Relaxation rate of a birth–death process with saturable gain

A count n = 0, 1, 2, … rises by one at rate b(n) = 4(n + 1)/(n + 5) (saturable gain) and falls by one at rate d(n) = n + 0.5 min(n, 4) (decay + service). Bound the generator's gap Δ, with no cut-off on n.

Bounds are rounded outwards (lower ones down, upper ones up), and the constant B in Hardy's inequality is rounded up. Percentages come from the printed bounds.

For any observable f, the differences f(n+1) − f(n) decay under a tridiagonal matrix whose row n is −d(n), a(n) = b(n) + d(n+1), −b(n+1). Constants drop out, so its lowest level is Δ. A positive trial vector with successive ratios v(n) gives Chen's Barta-type bound Δ ≥ inf κ(n), κ = a(n) − d(n)/v(n−1) − b(n+1)v(n).
With v = 1, κ = (n² + 11n + 14)/[(n + 5)(n + 6)] for n ≥ 4, and runs 29/30, 47/42, 17/14, 23/18, 37/45, 47/55, 29/33, …. Its least value is at n = 4, so Δ ≥ 37/45.
With v = 21/20, κ = (5n³ + 149n² + 1268n + 1560)/[105(n + 5)(n + 6)] for n ≥ 4, and runs 0.9, 1.10, 44/35, 29/21, 0.988, 35/33, …. Its least value is at n = 0, so Δ ≥ 9/10.

From π(n+1)/π(n) = b(n)/d(n+1), the equilibrium π runs 0.53, 0.28, 0.12, 0.047, 0.016, 0.0050, …, with median 0. Hardy's inequality gives Δ ≥ 1/(4B), where B is the largest product of a tail's probability and the resistance Σ1/(πb) between it and the median. From the unrounded π, the largest is 0.475 × 2.38 for n ≥ 1. So Δ ≥ 1/(4 × 1.14) ≥ 0.219.

To force κ ≥ x, take p(n) = b(n+1)v(n) from the pivots p(n) = a(n) − x − b(n)d(n)/p(n−1):
n | b | d | a | p at x = 1.07, rounded down | at 1.08, up
0 | 0.8 | 0 | 2.3 | 1.23 | 1.22
1 | 4/3 | 1.5 | 13/3 | 1.63 | 1.62
2 | 12/7 | 3 | 87/14 | 1.98 | 1.96
3 | 2 | 4.5 | 8 | 2.38 | 2.33
4 | 20/9 | 6 | 83/9 | 2.54 | 2.42
5 | 2.4 | 7 | 10.4 | 2.71 | 2.38
6 | 28/11 | 8 | 127/11 | 2.96 | 1.91
7 | 8/3 | 9 | 38/3 | 3.48 | −0.978
8 | 36/13 | 10 | 179/13 | – | –
As p(7) ≥ (5/4)b(8), continue with v = 5/4. Then κ(8 + j) − 1.07 ≥ (20j³ + 633j² + 6551j + 20526)/[100(j + 13)(j + 14)] ≥ 0, so Δ ≥ 1.07. The pivot −0.978 shows that a finite block has a level at or below 1.08, so Δ ≤ 1.08.

The same two tests, with x optimized:
pivots kept | tail v | Δ ≥ | Δ ≤ | width over the best upper bound | seconds
2 | 21/20 | 0.987 | 1.58 | 55% | 0.1
4 | 11/10 | 1.0694 | 1.175 | 9.8% | 0.1
6 | 21/20 | 1.07486 | 1.093 | 1.7% | 0.1
7 | 21/20 | 1.07506 | 1.0818 | 0.63% | 0.1
9 | 51/50 | 1.07529 | 1.07597 | 0.063% | 0.1
11 | 51/50 | 1.07529 | 1.07535 | 0.0056% | 0.1
13 | 51/50 | 1.07529 | 1.07530 | <0.001% | 0.1

So 1.07529 ≤ Δ ≤ 1.07530, a width of under 0.001% of the upper bound. Hardy reaches 20% of that bound, and v = 21/20 reaches 84%. The test function n has ⟨b⟩/Var n ≈ 1.15/1.07, about 1.00 times that bound (uncertified).